A lower bound from overlapping impurity models for a C₁₀H₁₀ non-Kekulé diradical with one square in the Hubbard model

The molecule is C₁₀H₁₀, with the SMILES [CH2]C=C(C=C)C1=CC([CH2])=C1. Its 10 carbons, numbered in that order, have one π orbital each, and the 10 bonds are 1–2–3–4–5, 6–7–8–9, 3–6, 6–10 and 8–10. The Hamiltonian is H = −t Σ hᵢⱼ + U Σ nᵢ↑nᵢ↓, where hᵢⱼ = Σσ (c†ᵢσ cⱼσ + h.c.) hops along a bond. Here t = 1 and U = 4, so energies are in units of t.

We bound E₀, the lowest energy of this finite lattice model with 10 π electrons, by writing H as small impurity models plus free electrons.

Bounds are rounded outwards (lower ones down, upper ones up). Gaps and their percentages come from the printed numbers.

The Hückel levels are ±2.334, ±1.732, ±1, ±0.742 and 0 (twice), so 10 free electrons leave an open shell, with two in the two orbitals at 0. The best determinant found, with Sᶻ = 1, gives −4.518 and a Lanczos vector of spin 1 over 63,504 determinants gives E₀ ≤ −5.409. The difference, 0.891, serves as the correlation energy.

Let P be the spin-summed density matrix of free electrons at a temperature τ. For τ = 1, the best of seven tried for single atoms, the chemical potential is 0.00 and the occupations, each rounded from its full value, are 1.82, 1.70, 1.46, 1.35, 1.00 (×2), 0.65, 0.54, 0.30 and 0.18. In P, atom i is tied to just one other orbital, its bath fᵢ ∝ Σ Pᵢⱼcⱼ over j ≠ i. Since 4n↑n↓ = 2(n − 1)² + 2(n − 1), we take from H, for each atom, the two-orbital piece 2(nᵢ − 1)² − vΣσ(c†ᵢσfᵢσ + h.c.), with fᵢ normalized. What remains has no interaction, and the lowest energies of all the parts add up to a lower bound, although the fᵢ overlap. A piece's lowest energy is 1 − √(1 + 4v²). Below, fᵢ is row i of 100P, rounded and without its smallest entries, for the first of the equivalent atoms; v is tuned; and the slack is the piece's mean in the symmetry-averaged trial state less its bound.

atoms | fᵢ ∝ | v | energy ≥ | slack
1, 5 | 43c₂ − 3c₄ − 3c₆ | 0.41 | −0.2933 | 0.056
2, 4 | 43c₁ + 38c₃ − 3c₅ − 2c₇ − 2c₁₀ | 0.71 | −0.7368 | 0.106
3 | 38c₂ + 38c₄ + 36c₆ − 4c₈ | 0.67 | −0.6721 | 0.201
6 | 36c₃ + 36c₇ + 36c₁₀ − 5c₉ − 3c₁ − 3c₅ | 0.71 | −0.7368 | 0.167
7, 10 | 36c₆ + 36c₈ − 2c₂ − 2c₄ | 0.45 | −0.3454 | 0.167
8 | 41c₉ + 36c₇ + 36c₁₀ − 4c₃ | 0.79 | −0.8699 | 0.156
9 | 41c₈ − 5c₆ | 0.4 | −0.2807 | 0.075

The 10 pieces add up to at least −5.3105. H's one-body matrix less theirs has eigenvalues e = ±0.618, ±0.202, ±0.004, ±0.002 and 0 (twice), and the remainder is Σ e(n − 1) over those orbitals. With 10 electrons Σ e(n − 1) is at least −1.652, so E₀ ≥ −1.652 − 5.3105 = −6.9625. The 10 pieces' slacks add up to 1.257, which is 81% of the 1.5535 between this and the upper bound.

With P unrounded, τ sets how far the baths reach. A piece can also be a bond with its baths (orthogonalized to it and each other), any one-body terms and tuned shares of U. Each bound is found and verified in about 0.1 s for atoms and 0.4 s for bonds, and gaps are shares of the correlation energy.

τ | neighbours' share of Σ Pᵢⱼ², i ≠ j | E₀ ≥ from 10 atoms | gap | E₀ ≥ from 10 bonds | gap
0.1 | 91% | −7.318 | 214% | −6.372 | 108%
0.2 | 92% | −7.273 | 209% | −6.335 | 104%
0.3 | 93% | −7.176 | 198% | −6.246 | 94%
0.5 | 97% | −7.012 | 180% | −6.060 | 73%
0.7 | 98% | −6.943 | 172% | −5.947 | 60%
1 | 99% | −6.937 | 171% | −5.879 | 53%
2 | 99.9% | −7.017 | 180% | −5.943 | 60%

At τ = 1, the 13 connected triples with their baths (up to six orbitals, 17 s) give E₀ ≥ −5.673, a gap of 30%. Without baths, the bounds and gaps are −11.617 (697%) for atoms, −9.120 (416%) for bonds, −7.192 (200%) for triples and −6.144 (82%) for connected sets of four. At best, −5.673 ≤ E₀ ≤ −5.409. At other U, the best of those temperatures give:

U | best determinant | E₀ ≤ | τ | E₀ ≥ from atoms | gap | τ | E₀ ≥ from bonds | gap
0.5 | −10.4742 | −10.5164 | 0.1 | −10.8124 | 701% | 0.3 | −10.6204 | 246%
1 | −9.347 | −9.512 | 0.2 | −10.071 | 339% | 0.5 | −9.727 | 130%
2 | −7.238 | −7.795 | 0.3 | −8.821 | 184% | 0.7 | −8.165 | 66%
8 | −2.434 | −3.151 | 2 | −4.509 | 189% | 2 | −3.526 | 52%